Nine particles with a Gaussian well: the lowest level of each permutation symmetry

Nine particles of equal mass move in the three-dimensional continuum at zero total momentum, with H = Σpᵢ²/2m + Σv(rᵢⱼ) over 36 pairs and v(r) = −20 exp(−r²). Units are ħ = m = 1. Functions of their positions are sorted by Young diagrams, from the symmetric [9] to the antisymmetric [1,1,1,1,1,1,1,1,1]. Bound the bottom E of the spectrum for each diagram with at most four rows. Which orderings follow?

Bounds and ranges are rounded outwards (lower ends down, upper ends up). Gaps come from the printed numbers.

Pairs. At zero total momentum H is the sum over pairs of ap² + v with a = 2/9 (Hall–Post), so an even pair is above that operator's lowest even level, and an odd pair above its lowest odd one (0 if there is none). These are at least −14.11 and −10.48. On average, even pairs outnumber odd ones by the diagram's content, Σ(column − row).
Stars. H is also half the sum, over each choice of a central particle, of the others moving independently around it in ap² + v with a = 1/8 (Lévy-Leblond). They must fill its levels as if each column of the diagram were one kind of fermion. Let Fₙ be the sum of the lowest n states; labels such as 1p count the levels within a partial wave. A column of length n then contributes [(9 − n)Fₙ + nFₙ₋₁]/2. The lowest states are at or above −15.50 (1s) and −12.66 (1p ×3).
diagram | content | even, odd pairs | pairs: E ≥
[9] | 36 | 36, 0 | −508.0
[8,1] | 27 | 31.5, 4.5 | −491.7
[7,2] | 20 | 28, 8 | −479.0
[7,1,1] | 18 | 27, 9 | −475.3
[6,3] | 15 | 25.5, 10.5 | −469.9
[6,2,1] | 12 | 24, 12 | −464.4
[6,1,1,1] | 9 | 22.5, 13.5 | −459.0
[5,4] | 12 | 24, 12 | −464.4
[5,3,1] | 8 | 22, 14 | −457.2
[5,2,2] | 6 | 21, 15 | −453.6
[5,2,1,1] | 4 | 20, 16 | −449.9
[4,4,1] | 6 | 21, 15 | −453.6
[4,3,2] | 3 | 19.5, 16.5 | −448.1
[4,3,1,1] | 1 | 18.5, 17.5 | −444.5
[4,2,2,1] | −1 | 17.5, 18.5 | −440.9
[3,3,3] | 0 | 18, 18 | −442.7
[3,3,2,1] | −3 | 16.5, 19.5 | −437.2
[3,2,2,2] | −6 | 15, 21 | −431.8
Stars beat pairs for none of these; for [3,2,2,2] they give 5 F₄ + 4 F₃ + 4 F₁ ≥ −492.7.

Upper bounds come from one determinant for each column, a product that has exactly that symmetry because the columns fill nested sets of oscillator orbitals, the lowest being exp(−r²/2s), filled in the order x, y, z, xx, xy, xz, yy, …. With Q quanta, their internal kinetic energy is (Q + 12)/2s, and their potential energy is a sum of Talmi integrals Iₖ, the means of v in the densities r²ᵏ exp(−r²/2s). As v is concave in r², any tangent α + λr² lies above it, and that solvable problem bounds E from the same side (envelope theory). The gap to the best lower bound is relative to the size of the lower bound.
diagram | Q | ⟨V⟩ | s | E ≤ | envelope: E ≤ | gap
[9] | 0 | 36I₀ | 0.0608 | −507.4 | −501.5 | 0.12%
[8,1] | 1 | (63/2)I₀ + (9/2)I₁ | 0.0616 | −491.0 | −484.2 | 0.14%
[7,2] | 2 | (111/4)I₀ + (15/2)I₁ + (3/4)I₂ | 0.0624 | −474.7 | −467.0 | 0.90%
[7,1,1] | 2 | 27I₀ + 9I₁ | 0.0623 | −474.6 | −467.0 | 0.15%
[6,3] | 3 | (99/4)I₀ + 9I₁ + (9/4)I₂ | 0.0631 | −458.7 | −449.9 | 2.4%
[6,2,1] | 3 | (47/2)I₀ + (23/2)I₁ + I₂ | 0.063 | −458.4 | −449.9 | 1.3%
[6,1,1,1] | 3 | (45/2)I₀ + (27/2)I₁ | 0.0629 | −458.2 | −449.9 | 0.17%
[5,4] | 4 | (45/2)I₀ + 9I₁ + (9/2)I₂ | 0.0639 | −442.8 | −433.0 | 4.7%
[5,3,1] | 4 | (83/4)I₀ + (25/2)I₁ + (11/4)I₂ | 0.0638 | −442.4 | −433.0 | 3.2%
[5,2,2] | 4 | 20I₀ + 14I₁ + 2I₂ | 0.0637 | −442.3 | −433.0 | 2.5%
[5,2,1,1] | 4 | (77/4)I₀ + (31/2)I₁ + (5/4)I₂ | 0.0636 | −442.1 | −433.0 | 1.7%
[4,4,1] | 5 | (75/4)I₀ + 12I₁ + (21/4)I₂ | 0.0645 | −426.6 | −416.2 | 6.0%
[4,3,2] | 5 | (35/2)I₀ + (29/2)I₁ + 4I₂ | 0.0644 | −426.4 | −416.2 | 4.8%
[4,3,1,1] | 5 | (67/4)I₀ + 16I₁ + (13/4)I₂ | 0.0643 | −426.2 | −416.2 | 4.1%
[4,2,2,1] | 5 | 16I₀ + (35/2)I₁ + (5/2)I₂ | 0.0643 | −426.0 | −416.2 | 3.4%
[3,3,3] | 6 | 15I₀ + 15I₁ + 6I₂ | 0.0651 | −410.5 | −399.6 | 7.3%
[3,3,2,1] | 6 | (55/4)I₀ + (35/2)I₁ + (19/4)I₂ | 0.065 | −410.2 | −399.6 | 6.2%
[3,2,2,2] | 6 | (51/4)I₀ + (39/2)I₁ + (15/4)I₂ | 0.0649 | −410.0 | −399.6 | 5.0%

What follows. The bounds order 104 of the 153 pairs of diagrams, through chains of these steps: [9] is below [8,1]; [8,1] is below [7,2] and [7,1,1]; [7,2] and [7,1,1] are below [6,3], [6,2,1], [6,1,1,1] and [5,4]; [6,3], [6,2,1] and [6,1,1,1] are below [5,3,1], [5,2,2], [5,2,1,1], [4,4,1], [4,3,2], [4,3,1,1] and [3,3,3]; [5,4] is below [4,2,2,1], [3,3,3], [3,3,2,1] and [3,2,2,2]; [5,3,1], [5,2,2] and [5,2,1,1] are below [4,2,2,1], [3,3,2,1] and [3,2,2,2]. Among them are [7,1,1] < [6,3], [7,1,1] < [5,4] and [6,1,1,1] < [5,3,1], where neither diagram comes from the other by moving boxes downwards. The step from [9] to [8,1] costs between 15.7 and 17.0.